Order of two Bloch levels at k = (1, 0, 1/2) in a base-centred orthorhombic lattice with space group Cmce

A particle in the infinite continuum has H = −∇² + V, with

V = 0.3 C₁ − 0.8 C₂ − 0.8 C₃
C₁ = cos 2x
C₂ = cos x cos y cos z
C₃ = sin 2y sin z

The coordinates are the phases bᵢ·r of the conventional cell's reciprocal basis, so ∇² = ∂x² + 1.5∂y² + 2∂z², with energies in units of ħ²b₁²/2m. Reciprocal vectors G = (h, j, l) have integer entries with h + j even, and |G|² = h² + 1.5j² + 2l².

At Bloch vector k = (1, 0, 1/2), sector A is even under (x, y, z) → (−x, y, z), and odd under (−x + π, y, −z + π). Sector B is even under (−x + π, y, −z + π), and odd under (−x, y, z). Bound their lowest levels, E_A and E_B, and Δ = E_B − E_A.

Bounds are rounded outwards (lower ones down, upper ones up). Percentages, and bounds on Δ for this V, come from the printed numbers.

Term by term V ≥ −(0.3×1 + 0.8×1 + 0.8×1) = −1.9, and subdividing the cell proves V ≥ v = −1.11.

Sector A has symmetrized waves of kinetic energy 1.5, 2, 2, …, of which 17 are needed.

function | kinetic energy t | mean square
f₁ = cos x cos(z/2) + cos x sin(z/2) | 1.5 | 1/2
f₂ = cos(y + z/2) + sin(y − z/2) | 2 | 1
f₃ = sin(y + z/2) − cos(y − z/2) | 2 | 1
f₄ = cos x cos(3z/2) − cos x sin(3z/2) | 5.5 | 1/2
f₅ = cos 2x cos(y + z/2) + cos 2x sin(y − z/2) | 6 | 1/2
f₆ = cos 2x sin(y + z/2) − cos 2x cos(y − z/2) | 6 | 1/2
f₇ = cos(y + 3z/2) − sin(y − 3z/2) | 6 | 1
f₈ = sin(y + 3z/2) + cos(y − 3z/2) | 6 | 1
f₉ = cos x cos(2y + z/2) − cos x sin(2y − z/2) | 7.5 | 1/2
f₁₀ = cos x sin(2y + z/2) + cos x cos(2y − z/2) | 7.5 | 1/2
f₁₁ = cos 3x cos(z/2) + cos 3x sin(z/2) | 9.5 | 1/2
f₁₂ = cos 2x cos(y + 3z/2) − cos 2x sin(y − 3z/2) | 10 | 1/2
f₁₃ = cos 2x sin(y + 3z/2) + cos 2x cos(y − 3z/2) | 10 | 1/2
f₁₄ = cos x cos(2y + 3z/2) + cos x sin(2y − 3z/2) | 11.5 | 1/2
f₁₅ = cos x sin(2y + 3z/2) − cos x cos(2y − 3z/2) | 11.5 | 1/2
f₁₆ = sin(3y + z/2) − cos(3y − z/2) | 14 | 1
f₁₇ = cos(3y + 3z/2) − sin(3y − 3z/2) | 18 | 1

C₁f₁ = (1/2) f₁ + (1/2) f₁₁
C₂f₁ = (1/8) f₂ − (1/8) f₃ + (1/8) f₅ − (1/8) f₆ + (1/8) f₇ + (1/8) f₈ + (1/8) f₁₂ + (1/8) f₁₃
C₃f₁ = −(1/4) f₉ + (1/4) f₁₀ − (1/4) f₁₄ − (1/4) f₁₅
Vf₁ = 0.15 f₁ − 0.1 f₂ + 0.1 f₃ − 0.1 f₅ + 0.1 f₆ − 0.1 f₇ − 0.1 f₈ + 0.2 f₉ − 0.2 f₁₀ + 0.15 f₁₁ − 0.1 f₁₂ − 0.1 f₁₃ + 0.2 f₁₄ + 0.2 f₁₅
C₁f₂ = f₅
C₂f₂ = (1/4) f₁ + (1/4) f₄ + (1/4) f₁₀ + (1/4) f₁₄
C₃f₂ = −(1/4) f₂ + (1/4) f₈ − (1/4) f₁₆ − (1/4) f₁₇
Vf₂ = −0.2 f₁ + 0.2 f₂ − 0.2 f₄ + 0.3 f₅ − 0.2 f₈ − 0.2 f₁₀ − 0.2 f₁₄ + 0.2 f₁₆ + 0.2 f₁₇

So f₁ has energy θ = 1.5 + 0.15 = 1.65, and squared couplings (after normalization) w₂ = 0.1²×2 = 0.02, w₃ = 0.1²×2 = 0.02, w₅ = 0.1² = 0.01, w₆ = 0.1² = 0.01, w₇ = 0.1²×2 = 0.02, w₈ = 0.1²×2 = 0.02, w₉ = 0.2² = 0.04, w₁₀ = 0.2² = 0.04, w₁₁ = 0.15² = 0.0225, w₁₂ = 0.1² = 0.01, w₁₃ = 0.1² = 0.01, w₁₄ = 0.2² = 0.04 and w₁₅ = 0.2² = 0.04. Orthogonal to f₁ and f₂, H ≥ t + v ≥ 2 − 1.11 = 0.89. So E = 0.862 is a lower bound if the Schur complement of H − E on f₁ and f₂ is nonnegative. Each other function lowers that by at most the product of its couplings over t + v − E, which leaves 1/2 × [[a, b], [b, c]], with
a = 0.788 − 0.02/0.028 − 0.06/4.028 − 0.08/5.528 − 0.0225/7.528 − 0.02/8.028 − 0.08/9.528 ≥ 0.0304
c = 2.676 − 0.04/3.528 − 0.17/4.028 − 0.04/5.528 − 0.04/9.528 − 0.08/12.028 − 0.08/16.028 ≥ 2.5993
|b| = |−0.2 − 0.01/4.028 − 0.04/5.528 + 0.04/9.528| ≤ 0.2056
As a > 0 and ac ≥ b², E_A ≥ 0.862. From above, f₁ + u f₂ has energy (1.65 − 0.4 u + 4.4 u²)/(1 + 2 u²), and u = 0.17 gives E_A ≤ 1.616.

Sector B starts at t = 1.5, 5.5, 6, …, of which 16 are needed.

function | t | mean square
g₁ = sin x cos(z/2) + sin x sin(z/2) | 1.5 | 1/2
g₂ = sin x cos(3z/2) − sin x sin(3z/2) | 5.5 | 1/2
g₃ = sin 2x sin(y + z/2) − sin 2x cos(y − z/2) | 6 | 1/2
g₄ = sin 2x cos(y + z/2) + sin 2x sin(y − z/2) | 6 | 1/2
g₅ = sin x sin(2y + z/2) + sin x cos(2y − z/2) | 7.5 | 1/2
g₆ = sin x cos(2y + z/2) − sin x sin(2y − z/2) | 7.5 | 1/2
g₇ = sin 3x cos(z/2) + sin 3x sin(z/2) | 9.5 | 1/2
g₈ = sin 2x sin(y + 3z/2) + sin 2x cos(y − 3z/2) | 10 | 1/2
g₉ = sin 2x cos(y + 3z/2) − sin 2x sin(y − 3z/2) | 10 | 1/2
g₁₀ = sin x sin(2y + 3z/2) − sin x cos(2y − 3z/2) | 11.5 | 1/2
g₁₁ = sin x cos(2y + 3z/2) + sin x sin(2y − 3z/2) | 11.5 | 1/2
g₁₂ = sin 3x sin(2y + z/2) + sin 3x cos(2y − z/2) | 15.5 | 1/2
g₁₃ = sin 2x cos(3y + z/2) + sin 2x sin(3y − z/2) | 18 | 1/2
g₁₄ = sin 2x sin(3y + 3z/2) + sin 2x cos(3y − 3z/2) | 22 | 1/2
g₁₅ = sin x cos(4y + z/2) − sin x sin(4y − z/2) | 25.5 | 1/2
g₁₆ = sin x sin(4y + 3z/2) − sin x cos(4y − 3z/2) | 29.5 | 1/2

C₁g₁ = −(1/2) g₁ + (1/2) g₇
C₂g₁ = −(1/8) g₃ + (1/8) g₄ + (1/8) g₈ + (1/8) g₉
C₃g₁ = (1/4) g₅ − (1/4) g₆ − (1/4) g₁₀ − (1/4) g₁₁
Vg₁ = −0.15 g₁ + 0.1 g₃ − 0.1 g₄ − 0.2 g₅ + 0.2 g₆ + 0.15 g₇ − 0.1 g₈ − 0.1 g₉ + 0.2 g₁₀ + 0.2 g₁₁
C₁g₅ = −(1/2) g₅ + (1/2) g₁₂
C₂g₅ = (1/8) g₄ + (1/8) g₈ + (1/8) g₁₃ + (1/8) g₁₄
C₃g₅ = (1/4) g₁ − (1/4) g₂ − (1/4) g₁₅ − (1/4) g₁₆
Vg₅ = −0.2 g₁ + 0.2 g₂ − 0.1 g₄ − 0.15 g₅ − 0.1 g₈ + 0.15 g₁₂ − 0.1 g₁₃ − 0.1 g₁₄ + 0.2 g₁₅ + 0.2 g₁₆

Here θ = 1.5 − 0.15 = 1.35, and w₃ = 0.1² = 0.01, w₄ = 0.1² = 0.01, w₅ = 0.2² = 0.04, w₆ = 0.2² = 0.04, w₇ = 0.15² = 0.0225, w₈ = 0.1² = 0.01, w₉ = 0.1² = 0.01, w₁₀ = 0.2² = 0.04 and w₁₁ = 0.2² = 0.04. Keeping g₁ and g₅, with E = 1.3149 below 5.5 − 1.11:
a = 0.0351 − 0.02/3.5751 − 0.04/5.0751 − 0.0225/7.0751 − 0.02/7.5751 − 0.08/9.0751 ≥ 0.00698
c = 6.0351 − 0.04/3.0751 − 0.01/3.5751 − 0.01/7.5751 − 0.0225/13.0751 − 0.01/15.5751 − 0.01/19.5751 − 0.04/23.0751 − 0.04/27.0751 ≥ 6.01189
|b| = |−0.2 − 0.01/3.5751 − 0.01/7.5751| ≤ 0.20412
As a > 0 and ac ≥ b², E_B ≥ 1.3149. From above, g₁ + u g₅ has energy (1.35 − 0.4 u + 7.35 u²)/(1 + u²), and u = 0.033 gives E_B ≤ 1.3434.

So far −0.3011 ≤ Δ ≤ 0.4814, which leaves the order open. Now let P project on a sector's n functions of least kinetic energy, listed above or not. Ritz's upper bound ignores the rest. Schur's lower bound keeps the couplings to them, but lowers V to −1.11 among them. Aronszajn's lowers W = V + 1.11 ≥ 0 to WP(PWP)⁻¹PW, and also bounds the second level, which Temple's inequality needs.

sector | n | Ritz (upper) | Schur | Aronszajn | Temple | (upper − best lower)/splitting | time
A | 1 | 1.65 | 0.83 | 0.87 | no bound | 405% | 5 ms
A | 3 | 1.543 | 1.504 | 1.506 | 0.734 | 19% | 5 ms
A | 8 | 1.534 | 1.508 | 1.509 | 0.913 | 13% | 6 ms
A | 21 | 1.51299 | 1.51226 | 1.51226 | 1.47667 | 0.38% | 7 ms
A | 48 | 1.5123131 | 1.5123084 | 1.5123085 | 1.5118846 | 0.0024% | 11 ms
A | 108 | 1.51230870 | 1.51230866 | 1.51230866 | 1.51230305 | 2.1×10⁻⁵% | 28 ms
B | 1 | 1.350 | 1.314 | 1.315 | 1.276 | 18% | 5 ms
B | 4 | 1.346 | 1.315 | 1.316 | 1.294 | 16% | 5 ms
B | 9 | 1.3276 | 1.3187 | 1.3188 | 1.3071 | 4.6% | 5 ms
B | 21 | 1.319606 | 1.319576 | 1.319577 | 1.319446 | 0.015% | 7 ms
B | 47 | 1.31957909 | 1.31957816 | 1.31957816 | 1.31957092 | 0.00048% | 11 ms

Hence −0.19273054 ≤ Δ ≤ −0.19272957, and B is lower. Among all the levels at this k (uncertified), E_A is shared by bands 3 and 4 and E_B is shared by bands 1 and 2.

First-order perturbation theory gives Δ = −0.3. Second order gives 1.65 − 0.04/0.5 − 0.06/4.5 − 0.08/6 − 0.0225/8 − 0.02/8.5 − 0.08/10 ≈ 1.53017 for A, which is provably too high, by about 9.3% of |Δ|. For B it gives 1.35 − 0.02/4.5 − 0.08/6 − 0.0225/8 − 0.02/8.5 − 0.08/10 ≈ 1.31906, which is provably too low, by about 0.27% of |Δ|.

With λV in place of V, the two unrounded second-order sums predict Δ ≈ −0.3 λ + 0.08889 λ².

λ | predicted | certified Δ
−1 | 0.389 | [0.371, 0.372]
0.25 | −0.0694 | [−0.0692, −0.0691]
0.5 | −0.128 | [−0.126, −0.125]
1 | −0.211 | [−0.193, −0.192]
2 | −0.244 | [−0.191, −0.190]
4 | 0.222 | [−0.0708, −0.0707]